The one-dimensional soft-Coulomb model of [H–He–H–H–H]²⁺

Four electrons on a continuous line repel by w(r) = 1/√(r² + 1), in atomic units. Fixed nuclei of charges 1, 2, 1, 1 and 1 at x = −5.5, −3, 1, 2.5 and 5.5 attract each with v(x) = −1/√((x + 5.5)² + 1) − 2/√((x + 3)² + 1) − 1/√((x − 1)² + 1) − 1/√((x − 2.5)² + 1) − 1/√((x − 5.5)² + 1). E is the lowest singlet, and E′ the second singlet. Nuclear repulsion is not included.

Bounds, including those on v and orbital energies, are rounded outwards (lower ones down, upper ones up). Gaps come from the printed numbers.

Cutting the line at ±14 with Neumann conditions can only lower E, and v ≥ −0.477 outside. With one, two, three or four electrons out there, their repulsion dropped and the rest bounded as below, the energy is at least −5.963 − 0.477 = −6.440, −4.417 − 2 × 0.477 = −5.371, −2.445 − 3 × 0.477 = −3.876 or −4 × 0.477 = −1.908. So a lower bound for |x| < 14 holds on the whole line, up to −6.440.

At the nuclei, v(−5.5) = −1 − 2/√7.25 − 1/√43.25 − 1/√65 − 1/√122 = −2.109, v(−3) = −1/√7.25 − 2 − 1/√17 − 1/√31.25 − 1/√73.25 = −2.910, v(1) = −1/√43.25 − 2/√17 − 1 − 1/√3.25 − 1/√21.25 = −2.409, v(2.5) = −1/√65 − 2/√31.25 − 1/√3.25 − 1 − 1/√10 = −2.353 and v(5.5) = −1/√122 − 2/√73.25 − 1/√21.25 − 1/√10 − 1 = −1.857. Inside the cuts, orbitals 1 to 6 have energies of at least −2.445, −2.188, −1.881, −1.724, −1.522, −1.315. Dropping w gives E ≥ −2 × 2.445 − 2 × 2.188 = −9.266.

A preliminary trial state gives E ≤ −7.11. Bazley's inequality w ≥ P[P(w + c)⁻¹P]⁻¹P − c holds for any projection P and shift c > 0. If P keeps the orbital products with energy under the cutoff −7.11 + 6c, all others stay at or above −7.11, and a finite matrix gives the bound. Projected singly, the pairs in the orbitals (1,1,2,2), even or odd under exchange, would trade means for harmonic means:
pair | number | ⟨w⟩ | 1/⟨1/(w + 0.02)⟩ − 0.02
(1,1) even | 1 | 0.724 | 0.641
(1,2) odd | 3 | 0.245 − 0.013 ≈ 0.232 | 0.211
(1,2) even | 1 | 0.245 + 0.013 ≈ 0.258 | 0.218
(2,2) even | 1 | 0.665 | 0.545
First order is about −9.266 + 0.724 + 3 × 0.232 + 0.258 + 0.665 ≈ −6.923. The cutoff −6.99 keeps 140 singlets and gives −7.137. The best trial state's main configurations in the first eight orbitals have these uncertified weights.
orbitals | energy | in that matrix's lowest state | in the best trial state
(1,1,2,2) | −2 × 2.445 − 2 × 2.188 = −9.266 | 0.5916 | 0.5796
(1,1,2,4) | −2 × 2.445 − 2.188 − 1.724 = −8.802 | 0.1682 | 0.1681
(1,1,2,5) | −2 × 2.445 − 2.188 − 1.522 = −8.600 | 0.0726 | 0.0739
(1,2,2,3) | −2.445 − 2 × 2.188 − 1.881 = −8.702 | 0.0461 | 0.0462
(1,1,2,3) | −2 × 2.445 − 2.188 − 1.881 = −8.959 | 0.0416 | 0.0404
(1,1,2,6) | −2 × 2.445 − 2.188 − 1.315 = −8.393 | 0.0141 | 0.0145
(1,2,2,4) | −2.445 − 2 × 2.188 − 1.724 = −8.545 | 0.0112 | 0.0126
all others | – | 0.0546 | 0.0647

Rayleigh–Ritz with walls at ±14 gives upper bounds, and gaps are relative to w's effect, 2.14.
c | cutoff | Neumann states | lower | upper | gap | time
0.02 | −6.99 | 140 | −7.137 | −7.121 | 0.75% | 70 ms
0.15 | −6.21 | 409 | −7.1294 | −7.1238 | 0.26% | 0.15 s
0.3 | −5.31 | 1108 | −7.1269 | −7.1245 | 0.11% | 0.67 s
So −7.1269 ≤ E ≤ −7.1245. Removing electrons in turn (the least spin is lowest, by Lieb–Mattis) leaves [H–He–H–H–H]³⁺ in [−5.9615, −5.9598], costing 1.1630 to 1.1671, then [H–He–H–H–H]⁴⁺ in [−4.41635, −4.41633], costing 1.54345 to 1.54517, then [H–He–H–H–H]⁵⁺ in [−2.44444, −2.44443], costing 1.97189 to 1.97192.

The same method encloses the other state.
state | bound without w (inside the cuts) | main orbitals and weight | lower | upper | minus E
second singlet | −8.959 | (1,1,2,5), 29% | −6.8952 | −6.8927 | [0.2293, 0.2342]

Moving the five nuclei gives:
spacings | nuclear repulsion | that plus E | E′ − E
1.5, 3, 0.5, 2 | 4.9166 | [−3.6989, −3.6955] | [0.4543, 0.4627]
2, 3.5, 1, 2.5 | 3.9552 | [−3.8345, −3.8298] | [0.3300, 0.3394]
2.5, 4, 1.5, 3 | 3.27379 | [−3.8532, −3.8507] | [0.2293, 0.2342]
3, 4.5, 2, 3.5 | 2.7838 | [−3.8180, −3.8126] | [0.1540, 0.1675]
4, 5.5, 3, 4.5 | 2.1384 | [−3.7133, −3.7042] | [0.0817, 0.0993]
So along this path the total has a local minimum between (2, 3.5, 1, 2.5) and (3, 4.5, 2, 3.5).